Spectral gap of a quantum graph with eleven vertices and 18 wires

The wires are AB, AG, AH, BG, CE, DE, DF, DI, EI, FG, FH, GJ, HJ of length 1; AC, AD, BJ, CK, FI of length 2. The Hamiltonian is −d²/dx², with ψ continuous and outgoing slopes that add up to zero at each vertex, so λ₁ = 0. Bound the gap λ₂. Which wire's length matters most?

Bounds are rounded outwards (lower ones down, upper ones up). Percentages and ratios come from the printed bounds.

Cutting CK disconnects the graph, so rearrangement compares it only with an interval of the same length 23 (Nicaise): λ₂ ≥ π²/529 ≥ 0.0186.

From above, take ψ linear on each wire, with A = −2, B = −4, C = 6, D = 1, E = 3, F = −2, G = −3, H = −3, I = 2, J = −4, K = 12.

wire | ℓ | ∫ψ′² | ∫ψ | ∫ψ²
AB | 1 | 4 | −3 | 28/3
AC | 2 | 32 | 4 | 56/3
AD | 2 | 9/2 | −1 | 2
AG | 1 | 1 | −5/2 | 19/3
AH | 1 | 1 | −5/2 | 19/3
BG | 1 | 1 | −7/2 | 37/3
BJ | 2 | 0 | −8 | 32
CE | 1 | 9 | 9/2 | 21
CK | 2 | 18 | 18 | 168
DE | 1 | 4 | 2 | 13/3
DF | 1 | 9 | −1/2 | 1
DI | 1 | 1 | 3/2 | 7/3
EI | 1 | 1 | 5/2 | 19/3
FG | 1 | 1 | −5/2 | 19/3
FH | 1 | 1 | −5/2 | 19/3
FI | 2 | 8 | 0 | 8/3
GJ | 1 | 1 | −7/2 | 37/3
HJ | 1 | 1 | −7/2 | 37/3
all | 23 | 195/2 | −1/2 | 330

With its mean removed, λ₂ ≤ (195/2)/(330 − (−1/2)²/23) = 8970/30359 ≤ 0.2955.

On all such functions, ∫ψ′² − 0.27∫ψ² has the diagonal (3.37, 2.14, 1.55, 3.05, 2.73, 3.05, 3.64, 2.73, 2.14, 2.14, 0.32) and the off-diagonals −1.045 for ℓ = 1 and −0.59 for ℓ = 2. Of its pivots 3.37, 1.82, 1.43, 2.92, 1.52, 2.57, 1.45, 0.546, −8.33, 1.68, 0.037, one is negative, so these functions' gap exceeds 0.27. The rest of a general ψ vanishes at the vertices, adds its energy without a cross term, and costs at least π²/4. By Cauchy–Schwarz, 1/λ₂ ≤ 1/0.27 + 4/π², so λ₂ ≥ 0.2433. Dividing the wires into equal elements, the same two arguments give:

length | nodes | lower | upper | width/upper | time
1 | 16 | 0.2667 | 0.2742 | 2.7% | 1 ms
1/2 | 39 | 0.2677 | 0.2697 | 0.74% | 2 ms
1/4 | 85 | 0.26801 | 0.26848 | 0.18% | 6 ms
1/8 | 177 | 0.26808 | 0.26820 | 0.045% | 20 ms

On a wire of length ℓ, a solution of energy k² is fixed by its end values, which allows an exact count. The number of levels below k² is Σ⌊kℓ/π⌋ plus the number of negative Gaussian pivots of the vertex matrix with diagonal Σ cot kℓ and off-diagonals −1/sin kℓ.

Here every kℓ is below π, so only the pivots count.

k | pivots, A to K | count
0.51778 | 6.45, 3.47, 2.69, 5.59, 2.88, 4.91, 2.66, 0.694, −28.5, 2.99, 2.4×10⁻⁵ | 1
0.51779 | 6.45, 3.47, 2.69, 5.59, 2.88, 4.91, 2.66, 0.694, −28.6, 2.99, −2.8×10⁻⁵ | 2

The count alone gives 0.268096 ≤ λ₂ ≤ 0.268107, and its lower bound is 14 times the first one.

Shortening a wire cannot lower λ₂. Here each in turn loses a length of 1/2.

wire | trial ψ at its vertices | new λ₂ ≥ | new λ₂ ≤ | change of midpoint
AC | −2, 6 | 0.29831 | 0.29832 | +11%
CK | 6, 12 | 0.31734 | 0.31735 | +18%
FI | −2, 2 | 0.27181 | 0.27182 | +1.4%
AD | −2, 1 | 0.27070 | 0.27071 | +0.97%
CE | 6, 3 | 0.28945 | 0.28946 | +8.0%
DF | 1, −2 | 0.27653 | 0.27655 | +3.1%
AB | −2, −4 | 0.27614 | 0.27615 | +3.0%
DE | 1, 3 | 0.28021 | 0.28022 | +4.5%
AG | −2, −3 | 0.27399 | 0.27400 | +2.2%
AH | −2, −3 | 0.27203 | 0.27204 | +1.5%
BG | −4, −3 | 0.27281 | 0.27282 | +1.8%
DI | 1, 2 | 0.26933 | 0.26934 | +0.46%
EI | 3, 2 | 0.27510 | 0.27511 | +2.6%
FG | −2, −3 | 0.27432 | 0.27433 | +2.3%
FH | −2, −3 | 0.27253 | 0.27254 | +1.7%
GJ | −3, −4 | 0.27414 | 0.27415 | +2.3%
HJ | −3, −4 | 0.27471 | 0.27472 | +2.5%
BJ | −4, −4 | 0.27487 | 0.27488 | +2.5%

Among these, the largest rise is 18%, for CK.